Temple and Schur bounds for Cu₂Cr₂ as a square

Sites 1, 4 are Cu²⁺ (s = 1/2); sites 2, 3 are Cr³⁺ (s = 3/2). H = Σ J Sᵢ·Sⱼ over 4 bonds (model values, cm⁻¹):
J = 20 on 1–2
J = 18 on 3–4
J = 16 on 2–3
J = 10 on 1–4
Bound E(S), the lowest energy of total spin S, and find the ground state's spin.

Bounds are rounded outwards (lower ones down, upper ones up), and the squared elements w and the terms of Schur's sum are rounded up. Errors and differences come from the printed numbers.

With S(…) summing spins, H is H₀ = 16 S(1,3)·S(2,4) plus V = 4 S₁·S₂ − 6 S₁·S₄ + 2 S₃·S₄. If S(1,3) and S(2,4) have spins a and b, H₀ has Kambe's levels ε = −8 a(a+1) − 8 b(b+1) + 8 S(S+1). Piece by piece,
  4 S₁·S₂ ≥ −4×(1/2)×(3/2 + 1) = −5
  −6 S₁·S₄ ≥ −6×(1/2)×(1/2) = −1.5
  2 S₃·S₄ ≥ −2×(1/2)×(3/2 + 1) = −2.5
So V ≥ −5 − 1.5 − 2.5 = −9.

By Weyl, a sector's nth level is at least its nth ε − 9; ρ is this bound for n = 2. Its first Kambe state has ⟨H⟩ = η ≥ E, where each bond of V adds J × projection factors × the dot product of the groups it joins. V's squared elements w to other states follow from 6j symbols, and only nonzero ones are listed. Temple gives E ≥ η − Σw/(ρ − η) if η < ρ. The Schur complement gives E ≥ L if L < ρ and Σ w/(ε − 9 − L) ≤ η − L.

S = 1, 4 multiplets: (a, b) = (2, 2) at ε = −80, (1, 2) at −48, (2, 1) at −48, (1, 1) at −16.
  η = −80 + 4×(1/4)×(3/4)×(−5) − 6×(1/4)×(1/4)×(−5) + 2×(3/4)×(1/4)×(−5) = −83.75, and ρ = −57.
  To (1, 2) at −48: w = (3×4 − 6 − 2)²×9/256 = 0.5625
  To (2, 1) at −48: w = (4 + 6 − 3×2)²×9/256 = 0.5625
  To (1, 1) at −16: w = (4 + 6 + 2)²×45/256 < 25.32
  Temple: E ≥ −83.75 − 26.445/26.75 ≥ −84.739.
  Schur: L = −84.219 works, as 0.5625/27.219 + 0.5625/27.219 + 25.32/59.219 ≤ 0.0207 + 0.0207 + 0.4276 = 0.469 ≤ 0.469.

S = 0, 2 multiplets: (a, b) = (2, 2) at ε = −96, (1, 1) at −32.
  η = −96 + 4×(1/4)×(3/4)×(−6) − 6×(1/4)×(1/4)×(−6) + 2×(3/4)×(1/4)×(−6) = −100.5, and ρ = −41.
  To (1, 1) at −32: w = (4 + 6 + 2)²×15/64 = 33.75
  Temple: E ≥ −100.5 − 33.75/59.5 ≥ −101.068.
  Schur: L = −101.062 works, as 33.75/60.062 ≤ 0.562 ≤ 0.562.

Diagonalization certifies −84.1426 ≤ E(1) ≤ −84.1425. Errors from that upper end, relative to η − E ≈ −83.75 + 84.1425 = 0.3925, with Schur and Ritz keeping the lowest Kambe states exactly:
  Weyl: ≥ −89 (1238%)
  Temple: ≥ −84.739 (152%)
  1 state: ≥ −84.219 (19%), ≤ −83.75 (100%)
  3 states: ≥ −84.211 (17%), ≤ −83.784 (91%)
Second-order perturbation theory, −83.75 − 0.5625/32 − 0.5625/32 − 25.32/64 ≈ −84.181, is too low by 9.8% of η − E.

For other spins Weyl gives E(2) ≥ −57 from (2, 2), E(3) ≥ −9 from (2, 2), E(4) ≥ 55 from (2, 2). So S = 0 is lowest, by between −84.1426 + 100.5 = 16.3574 and −84.1425 + 101.062 = 16.9195 cm⁻¹.